One proton and four neutrons in the 0f7/2 shell with J = 0 and J = 7 pairing: bounds on the lowest I = 13/2, T = 3/2 level

One proton and four neutrons occupy one j = 7/2 orbit, a finite basis of 16 states, as in the simplest model of ⁴⁵Sc on a ⁴⁰Ca core. In MeV,
H = −n₀ − n₇,
where n_J counts the pairs of angular momentum J = 0, …, 7 (isospin 1 for even J, 0 for odd). Bound E, the lowest of the five levels with total spin I = 13/2 and isospin T = 3/2.

Bounds are rounded outwards (lower ones down, upper ones up). Gaps and percentages come from the printed numbers.

⟨H⟩ depends only on the mean n_J ≥ 0, so minimizing it under any conditions that every state obeys bounds E from below. There are 5·4/2 = 10 pairs, so E ≥ 10·(−1) = −10. Written as a sum over pairs, T² fixes Y = n₀ + n₂ + n₄ + n₆ at T(T + 1)/2 + 3·5·3/8 = 15/2. Likewise I² fixes X = 2 n₁ + 6 n₂ + 12 n₃ + 20 n₄ + 30 n₅ + 42 n₆ + 56 n₇ at I(I + 1) + 5·3·j(j + 1) = 195/4 + 945/4 = 285. These sum rules give −6.55, at n₀ = 85/21, n₆ = 145/42 and n₇ = 5/2.

The square of the rank-k multipole operator (k = 2, …, 7) can't be negative. Recoupled into pairs, it is G_k = 5 + 2 Σ R_k(J) n_J ≥ 0, with R_k(J) = −8(−1)^J{7/2 7/2 J; 7/2 7/2 k} (a 6j symbol). The isovector one (k ≥ 1) is G′_k = 15 + 2 (Σ_(J even) − 3 Σ_(J odd)) R_k(J) n_J ≥ 0. The SO(5) quasi-spin Casimir gives n₀ = [(5 − v)(17 − v)/4 + t(t + 1) − 15/4]/8 at seniority v and reduced isospin t. State counting allows (v, t) = (3, 1/2) and (5, 3/2), with n₀ = 1/2 and 0, so n₀ ≤ 1/2.

Of these 14 inequalities the minimum violates five. Each step imposes the violated one that raises the bound most. Only the closest runners-up are named, and bounds come from the unrounded minima.
1. Imposing n₀ ≤ 1/2 gives E ≥ −3.00, at n₀ = 1/2, n₄ = 149/22, n₆ = 5/22 and n₇ = 5/2. In its place, G₇ (which was −3.1) would give −4.83, G₃ (which was −5.6) would give −5.34 and G₅ (which was −3.9) would give −5.37.
2. G′₁ = 15 − (126 n₀ − 354 n₁ + 102 n₂ − 234 n₃ + 46 n₄ − 18 n₅ − 42 n₆ + 294 n₇)/63 is −2.46 there. Imposing G′₁ ≥ 0 gives E ≥ −2.83, at n₀ = 1/2, n₁ ≈ 0.179, n₄ ≈ 6.33, n₆ ≈ 0.668 and n₇ ≈ 2.32. In its place, G₅ (which was −2.0) would give no gain.
3. G₅ = 5 − (6006 n₀ + 286 n₁ − 3146 n₂ + 78 n₃ + 2678 n₄ − 2178 n₅ + 742 n₆ − 98 n₇)/3003 is −1.75 there. Imposing G₅ ≥ 0 gains nothing, but moves the minimum to n₀ = 1/2, n₁ ≈ 0.179, n₂ ≈ 0.746, n₄ ≈ 5.11, n₆ ≈ 1.14 and n₇ ≈ 2.32.
Now all 14 hold. The linear program's multipliers give a certificate, in which no term after the first is negative in this sector. Using Σ n_J = 10,
H = −2437/864 + (5/27) n₃ + (14/27) n₅ + (1/2 − n₀) + (7/96) G′₁ + (59/108) (Y − 15/2) − (1/216) (X − 285) ≥ −2437/864.
Leaving out one group at a time, the linear program falls to −4.34 without seniority and to −3.00 without the G′_k, and can spare the even-rank G_k or the odd-rank G_k.

Trial states in this sector bound E from above. One of greatest G₂, with n_J ≈ 0.18, 0.33, 2.35, 0.39, 1.60, 0.29, 3.38, 1.48, gives E ≤ −1.66. The best I = 13/2, T = 3/2 vector in 17 determinants (20 ms), with n_J ≈ 0.45, 0.14, 1.26, 0.54, 2.97, 0.35, 2.82, 1.47, gives E ≤ −1.91. The best vector's excess of 0.92 MeV over −2.83 comes from the certificate's terms (multiplier times value in the unrounded state), led by (7/96)·7.81 for G′₁ (62%), (14/27)·0.353 for n₅ (20%), (5/27)·0.542 for n₃ (11%) and 1·0.0549 for (1/2 − n₀) (6%). The other 1% is rounding.

For O of the form a†a†a† (T1) or a†a†a (T2), the three-body terms of O†O + OO† ≥ 0 cancel, which leaves 37 matrix conditions on the n_J, of size ≤ 8. Step 3 violates seven, above all T2 at rank 5/2 and isospin 1/2. That one implies −n₀ + 92 n₁ + 27 n₂ + 179 n₃ − 14 n₄ + 81 n₅ + 30 n₆ − 52 n₇ ≥ 0, where step 3 has −122, and this cut alone gains nothing. With all 37, a minimum (uncertified) has n_J ≈ 0.50, 0.26, 2.29, 0.21, 1.99, 0.00, 2.73, 2.04.
conditions | E ≥ | gap | time
sum rules | −6.55 | 773% | <1 ms
linear program | −2.83 | 153% | 2 ms
+ T1 | −2.83 | 153% | 30 ms
+ T2 | −2.54 | 105% | 70 ms
Gaps to the upper bound are shares of the 0.60 MeV of binding below −1.31, the mean energy of all T = 3/2 states. So −2.54 ≤ E ≤ −1.91 MeV, with the lower bound from the T2 row, whose own certificate isn't printed.

For 5 nucleons and I = 13/2, each isospin has its own value of Y, and so its own two lower bounds and upper bound:
T | levels | linear program | + T1, T2 | E ≤
1/2 | 9 | −4.02 | −3.70 | −3.01
3/2 | 5 | −2.83 | −2.54 | −1.91
This proves that T = 1/2 lies lowest, by at least 0.47 MeV.